Testing a local energy with a kink for a quadratic-plus-sextic potential on the line

(a) A particle on the line has H = −d²/dx² + V with V = x⁶/4 + x²/4 (ħ²/2m = 1). E₀ is its lowest energy. It is claimed that ξ = exp(2|x| − 91x²/40 + 7|x|³/12) has Hξ/ξ ≥ C = 11/20 for x ≠ 0, and hence that E₀ ≥ C. Check the argument and its conclusion.
(b) As in (a), with V = x⁶ + x²/4, ξ = exp(2|x| − 51x²/20 + 2|x|³/3) and C = 11/10.

Bounds are rounded outwards (lower ones down, upper ones up). Gaps and percentages come from the rounded numbers as printed.

(a) The ground state has no node, so work among even states. By symmetry all formulas are written for x > 0.

With W = −ξ′/ξ = −7x²/4 + 91x/20 − 2 and U = V + W′ − W²,
  W′ = 91/20 − 7x/2 and W² = 49x⁴/16 − 637x³/40 + 11081x²/400 − 91x/5 + 4
  U = x⁶/4 − 49x⁴/16 + 637x³/40 − 10981x²/400 + 147x/10 + 11/20
  U − 11/20 = x(x − 1)²[(1/4)x(x − 3/2)² + (5/4)(x − 23/20)² + 711/1600] + (3481/400)x(x − 71/59)² ≥ 0
so the premise is right. But W jumps from 2 to −2 at the origin, which adds −4δ(x) to U. The argument proves only H + 4δ(x) ≥ 11/20.

For real W(x), integrating ‖ψ′ + Wψ‖² by parts gives H = A†A + U, with A = d/dx + W and U = V + W′ − W² (W(0) = 0 leaves no boundary term). As A†A ≥ 0, E₀ ≥ inf U, and a number lies under U if the difference can be written with no negative term. With W = ax, U = x⁶/4 + (1/4 − a²)x² + a, and inf U is largest near a = 0.759. For W = 2x/3,
  W′ = 2/3 and W² = 4x²/9
  U = x⁶/4 − 7x²/36 + 2/3
  U − 3/5 = x⁶/4 − 7x²/36 + 1/15 = (x² − 1/2)²(x²/4 + 67/288) + (5/288)(x² − 7/10)² ≥ 0
so E₀ ≥ 3/5 = 0.6. That exceeds C, so the conclusion happens to be true.

Upper bound. The mean energy of any trial state is at least E₀. The state ψ = e^(−ax²/2) has ⟨xⁿ⁺²⟩/⟨xⁿ⟩ = (n + 1)/(2a), and kinetic energy a/2. So ⟨H⟩ = a/2 + 15/(32a³) + 1/(8a), which has a minimum near a = 1.34, and a = 3/2 gives E₀ ≤ 3/4 + 5/36 + 1/12 = 35/36 < 0.973.

A more flexible state does better. Take ψ = (1 + 3x²/5)φ with φ = e^(−x²), so that ψ′/φ = −6x³/5 − 4x/5. Averaging over the normalized φ², ⟨xⁿ⁺²⟩/⟨xⁿ⟩ = (n + 1)/4, so ⟨x²⟩ = 1/4, ⟨x⁴⟩ = 3/16, ⟨x⁶⟩ = 15/64, ⟨x⁸⟩ = 105/256 and ⟨x¹⁰⟩ = 945/1024. Then
  norm = ⟨9x⁴/25 + 6x²/5 + 1⟩ = 27/400 + 3/10 + 1 = 547/400
  kinetic = ⟨36x⁶/25 + 48x⁴/25 + 16x²/25⟩ = 27/80 + 9/25 + 4/25 = 343/400
  potential = ⟨9x¹⁰/100 + 3x⁸/10 + 17x⁶/50 + 3x⁴/10 + x²/4⟩ = 1701/20480 + 63/512 + 51/640 + 9/160 + 1/16 = 1657/4096
and E₀ ≤ (343/400 + 1657/4096)/(547/400) < 0.923.

So 0.600 ≤ E₀ ≤ 0.923, a gap of 35% of the zero-point energy. Numerically (uncertified) E₀ ≈ 0.9152. On the same scale the lower bound misses it by 34%, and the upper bounds 0.973 and 0.923 by 6.3% and 0.85%. C = 0.55 lies below the numerical E₀ by 40% of that scale.

(b) With W = −ξ′/ξ = −2x² + 51x/10 − 2 and U = V + W′ − W²,
  W′ = 51/10 − 4x and W² = 4x⁴ − 102x³/5 + 3401x²/100 − 102x/5 + 4
  U = x⁶ − 4x⁴ + 102x³/5 − 844x²/25 + 82x/5 + 11/10
  U − 11/10 = x⁶ − 4x⁴ + 102x³/5 − 844x²/25 + 82x/5 = x(x − 1)²[(x − 2)²(x + 2) + 4x² + 3x + 42/5] + x²/25 ≥ 0
so the premise is right. But W jumps from 2 to −2 at the origin, which adds −4δ(x) to U. The argument proves only H + 4δ(x) ≥ 11/10.

With W = bx³ + ax, U = (1 − b²)x⁶ − 2abx⁴ + (−a² + 3b + 1/4)x² + a, and inf U is largest near a = 1.15 and b = 0.551. For W = 11x³/20 + 23x/20,
  W′ = 33x²/20 + 23/20 and W² = 121x⁶/400 + 253x⁴/200 + 529x²/400
  U = 279x⁶/400 − 253x⁴/200 + 231x²/400 + 23/20
  U − 23/20 = 279x⁶/400 − 253x⁴/200 + 231x²/400 = (5819/8400)x²(x² − 21/23)² + x⁶/210 ≥ 0
so E₀ ≥ 23/20 = 1.15. That exceeds C, so the conclusion happens to be true.

Upper bound. The state ψ = e^(−ax²/2) has ⟨xⁿ⁺²⟩/⟨xⁿ⟩ = (n + 1)/(2a), and kinetic energy a/2. So ⟨H⟩ = a/2 + 15/(8a³) + 1/(8a), which has a minimum near a = 1.87, and a = 2 gives E₀ ≤ 1 + 15/64 + 1/16 = 83/64 < 1.297.

A more flexible state does better. Take ψ = (1 + x²)φ with φ = e^(−3x²/2), so that ψ′/φ = −3x³ − x. Averaging over the normalized φ², ⟨xⁿ⁺²⟩/⟨xⁿ⟩ = (n + 1)/6, so ⟨x²⟩ = 1/6, ⟨x⁴⟩ = 1/12, ⟨x⁶⟩ = 5/72, ⟨x⁸⟩ = 35/432 and ⟨x¹⁰⟩ = 35/288. Then
  norm = ⟨x⁴ + 2x² + 1⟩ = 1/12 + 1/3 + 1 = 17/12
  kinetic = ⟨9x⁶ + 6x⁴ + x²⟩ = 5/8 + 1/2 + 1/6 = 31/24
  potential = ⟨x¹⁰ + 2x⁸ + 5x⁶/4 + x⁴/2 + x²/4⟩ = 35/288 + 35/216 + 25/288 + 1/24 + 1/24 = 49/108
and E₀ ≤ (31/24 + 49/108)/(17/12) = 377/306 < 1.233.

So 1.150 ≤ E₀ ≤ 1.233, a gap of 6.8% of the zero-point energy. Numerically (uncertified) E₀ ≈ 1.2206. On the same scale the lower bound misses it by 5.8%, and the upper bounds 1.297 and 1.233 by 6.3% and 1.0%. C = 1.1 lies below the numerical E₀ by 9.9% of that scale.